Eight quantum particles joined as a tree with five leaves: bounds from springs

Eight distinguishable particles of mass 1 move in the two-dimensional continuum at zero total momentum. They are bonded along 12, 13, 14, 25, 27, 28, 56, and H = Σpᵢ²/2mᵢ + Σ_bonds v(r), with ħ = 1. Bound the ground-state energy E for v = −1/r and v = r⁶.

Bounds are rounded outwards (lower ones down, upper ones up), and the constants in their formulas in the safe direction. Percentages come from the printed numbers.

If the kinetic energy is at least Σap², with each p conjugate to its bond, then E is at least the sum of the lowest levels e(a) of ap² + v. The naive split divides each particle's 1/2m equally among its bonds. Any springs kr²/2 on the bonds give a split that wastes nothing: if their ground state has ⟨r²⟩ = D on a bond, then a = kD²/2 and p = Σₗ⟨rₗ·r⟩pₗ/⟨r²⟩ (optimized Hall–Post). In the tables D, a and e are rounded down in turn, and sums count each bond of a row. For k = 1 the normal modes' z = ω² solve (z − 1)²(z² − 4z + 2)(z³ − 8z² + 15z − 4) = 0, and are 0.319, 0.586, 1, 1, 2.36, 3.41, 5.32, so Σω = ΣD ≈ 9.020.
bonds | naive a | D | a
12 | 1/6 + 1/8 = 7/24 | 1.18091 | 0.69727
13, 14 | 1/6 + 1/2 = 2/3 | 1.32539 | 0.87832
25 | 1/8 + 1/4 = 3/8 | 1.22964 | 0.75600
27, 28 | 1/8 + 1/2 = 5/8 | 1.30278 | 0.84861
56 | 1/4 + 1/2 = 3/4 | 1.35351 | 0.91599

For v = −1/r, scaling gives e(a) = −1/a. The best springs obey k ∝ 1/D^(3/2), solved by iteration (0.07 s) and rounded.
bond | naive e | e at k = 1 | tuned k | D | a | e
12 | −3.4286 | −1.4342 | 1 | 1.2177 | 0.7413 | −1.3490
13 (×2) | −1.5000 | −1.1386 | 0.64 | 1.6414 | 0.8621 | −1.1600
25 | −2.6667 | −1.3228 | 0.87 | 1.3370 | 0.7775 | −1.2862
27 (×2) | −1.6000 | −1.1784 | 0.7 | 1.5454 | 0.8358 | −1.1965
56 | −1.3334 | −1.0918 | 0.57 | 1.7713 | 0.8941 | −1.1185
Summing over bonds gives E ≥ −13.6287 (naive), −8.4828 (k = 1) and −8.4667 (tuned k). Parabolas α + 0.306 kr²/2 that touch v lie above it, so envelope theory gives Σα + Σω ≤ −6.3509 + 7.6555 × √0.306, and E ≤ −2.1160. A Gaussian with variances sD has ⟨H⟩ ≤ 1.9139/s − 7.1341/√s, so E ≤ −6.6481 at s = 0.288. Write it as exp(−ρ²/4s). Any function of this hyperradius ρ sees at most −0.54683∇² − 25.232/ρ in 14 dimensions, the operator that reproduces those terms, so E ≤ −6.8891. On a tree, a product of two-body ground states has no cross terms, so E ≤ 7 e(1) ≤ −7.0000.
Thus −8.4667 ≤ E ≤ −7.0000. Relative to the best upper bound, the three splits fall short by 95%, 21% and 21%, and the envelope misses by 70%. Tuning the springs closes 1% of the gap left at k = 1.

For v = r⁶, scaling gives e(a) ≥ 2.60938 a^(3/4). The best springs obey k ∝ D², solved by iteration (0.08 s) and rounded.
bond | naive e | e at k = 1 | tuned k | D | a | e
12 | 1.035 | 1.9910 | 0.86 | 1.26102 | 0.68377 | 1.9620
13 (×2) | 1.925 | 2.3674 | 0.98 | 1.34207 | 0.88256 | 2.3759
25 | 1.250 | 2.1155 | 0.9 | 1.29115 | 0.75018 | 2.1033
27 (×2) | 1.834 | 2.3071 | 0.96 | 1.33257 | 0.85235 | 2.3147
56 | 2.102 | 2.4431 | 1 | 1.35717 | 0.92095 | 2.4530
Summing over bonds gives E ≥ 11.905 (naive), 15.8986 (k = 1) and 15.8995 (tuned k). Parabolas α + 3.33 kr²/2 that touch v lie below it, so envelope theory gives Σα + Σω ≥ −5.353 + 8.792 × √3.33, and E ≥ 10.690. A Gaussian with variances sD has ⟨H⟩ ≤ 2.1982/s + 778.80 s³, so E ≤ 16.736 at s = 0.175. Functions of its hyperradius see at most −0.62806∇² + 0.19316 ρ⁶ in 14 dimensions, so E ≤ 16.486. On a tree, a product of two-body ground states has no cross terms, so E ≤ 7 e(1) ≤ 18.266, as e(1) ≤ 2.60939.
Thus 15.8995 ≤ E ≤ 16.486. Relative to the best upper bound, the three splits fall short by 28%, 3.6% and 3.6%, and the envelope misses by 35%. Tuning the springs closes under 1% of the gap left at k = 1.